Closed-form bounds for a benzenoid C₃₀H₁₈ hydrocarbon of seven rings in the Hubbard model

The molecule is C₃₀H₁₈, with the SMILES c1ccc2c(c1)ccc1c2ccc2ccc3c4ccccc4c4ccccc4c3c21. Its 30 carbons, numbered in that order, have one π orbital each, and the 36 bonds are 1–2–3–4–5–6, 7–8–…–30, 1–6, 4–10, 5–7, 9–30, 13–30, 16–29, 17–22 and 23–28. The Hamiltonian is H = −t Σ hᵢⱼ + U Σ nᵢ↑nᵢ↓, where hᵢⱼ = Σσ (c†ᵢσ cⱼσ + h.c.) hops along a bond. Here t = 1 and U = 2.4, so energies are in units of t.

We bracket E₀, the lowest energy of this finite lattice model with 30 π electrons, from the bond graph and its spectrum. Working figures are rounded, while bounds come from interval arithmetic.

Bounds are rounded outwards (lower ones down, upper ones up), and working figures to the nearest. Gaps and percentages come from the printed bounds, and a percentage after “at least” is rounded down.

The graph is bipartite, with the 15 atoms 1, 3, 5, 8, 10, 12, 14, 16, 18, 20, 22, 24, 26, 28 and 30 on one sublattice and 15 on the other, so by Lieb's theorem the ground state has spin 0. Its adjacency matrix A has no zero eigenvalues, and the eigenvalues are ±x, where y = x² solves y¹⁵ − 36y¹⁴ + 576y¹³ − … − 1369 = 0. So x = 2.608614, 2.412853, 2.121818, 1.971269, 1.736435, 1.577217, 1.386923, 1.322136, 1.308183, 1.103757, 1, 0.815821, 0.735616, 0.659134 and 0.489967. Dropping the repulsion gives E₀ ≥ −2Σx ≥ −42.500.

At half filling the repulsion equals 1.2Σ(nᵢ − 1)². Give each atom all of its repulsion and half of each hop. Its d neighbours act as one orbital with hopping √d/2, so that star's lowest energy is 0.6 − √(0.36 + d). With 18 of degree 2 and 12 of degree 3, E₀ ≥ −18×0.9363 − 12×1.2331 = −31.6506.

Langer and Mattis's bound splits H − 18 by spin, into two copies of Tσ + 0.6Σsᵢ(nᵢσ − ½), where Tσ is one spin's hopping and sᵢ = 2nᵢ,−σ − 1 = ±1 is conserved. With s the diagonal matrix of those signs, each is at least −½tr√(A² + 0.36 − 0.6(As + sA)). Changing sign on one sublattice reverses only the last term, so by concavity it can be dropped:
E₀ ≥ 18 − tr√(A² + 0.36) ≈ 18 − 2(2.67673 + 2.48633 + 2.20502 + 2.06056 + 1.83717 + 1.68749 + 1.51114 + 1.45191 + 1.43922 + 1.25630 + 1.16619 + 1.01270 + 0.94928 + 0.89132 + 0.77464) = −28.81200, and the certified bound is E₀ ≥ −28.813.

For upper bounds, let the two spins fill the negative levels of −A with opposite staggered potentials ±Δ. At Δ = 0.3, with ω = √(x² + Δ²), each eigenvalue ±x contributes −x²/ω to the hopping energy and Δ/ω to the total staggered moment.

x | eigenvalues | ω | x²/ω | Δ/ω
2.608614 | 2 | 2.6258 | 2.5915 | 0.1143
2.412853 | 2 | 2.4314 | 2.3944 | 0.1234
2.121818 | 2 | 2.1429 | 2.1009 | 0.1400
1.971269 | 2 | 1.9940 | 1.9488 | 0.1505
1.736435 | 2 | 1.7622 | 1.7110 | 0.1702
1.577217 | 2 | 1.6055 | 1.5494 | 0.1869
1.386923 | 2 | 1.4190 | 1.3556 | 0.2114
1.322136 | 2 | 1.3557 | 1.2894 | 0.2213
1.308183 | 2 | 1.3421 | 1.2751 | 0.2235
1.103757 | 2 | 1.1438 | 1.0651 | 0.2623
1.000000 | 2 | 1.0440 | 0.9579 | 0.2874
0.815821 | 2 | 0.8692 | 0.7657 | 0.3451
0.735616 | 2 | 0.7944 | 0.6812 | 0.3776
0.659134 | 2 | 0.7242 | 0.5999 | 0.4143
0.489967 | 2 | 0.5745 | 0.4179 | 0.5222

The hopping energy is −41.4076, and the moment per atom is m = 0.25003. Each atom's double occupancy is (1 − mᵢ²)/4, and uneven moments only lower the total, so this spin-density wave's repulsion is at most 18(1 − m²) ≈ 16.8747, and E₀ ≤ −24.532. A self-consistent unrestricted determinant reaches −24.549, with |n↑ − n↓| = 0.35 (7), 0.34 (12), 0.33 (8, 14), 0.32 (6, 11), 0.31 (3, 15), 0.29 (2), 0.28 (1, 18, 27), 0.27 (21, 24), 0.26 (20, 25, 26), 0.25 (19), 0.24 (9, 10, 29, 30), 0.23 (16), 0.22 (4, 13), 0.21 (5, 22, 23) and 0.20 (17, 28) on the atoms in brackets.

The free determinant Φ can also be mixed with Σ(nᵢ↑ − ½)(nᵢ↓ − ½)Φ. Φ's bond orders pᵢⱼ = (sign A)ᵢⱼ run from 0.435 on 22–23 to 0.757 on 7–8. Before rounding, they have Σp⁴ = 5.068 over all pairs and Σp³ = 7.886 over bonds. By Wick's theorem the new state has norm² v = (30 + 2×5.068)/16 = 2.509, and lies (42.499 + 2×7.886)/(4v) = 5.806 above Φ. This two-state mixture has about −24.499 + 2.903 − √(2.903² + 5.76v), and gives E₀ ≤ −26.379.

With the two-state mixture, −28.813 ≤ E₀ ≤ −26.379, a gap of 9.2% of that state's binding energy from separate atoms. A matrix-product state of bond dimension 200 reaches −27.197, so at least 33% of that gap is on the upper side. Redoing the closed-form constructions at other U, with Δ retuned (to 0, the free determinant, for U ≤ 2), gives:

U | E₀ ≥ | ≤ spin-density wave | ≤ two-state mixture | gap to the best of these
0.5 | −38.956 | −38.749 | −38.855 | 0.26%
1 | −35.812 | −34.999 | −35.403 | 1.2%
2 | −30.575 | −27.499 | −28.892 | 5.8%
4 | −23.189 | −16.508 | −16.564 | 40%
8 | −15.077 | −8.786 | 7.406 | 72%
16 | −8.511 | −4.472 | 54.897 | 90%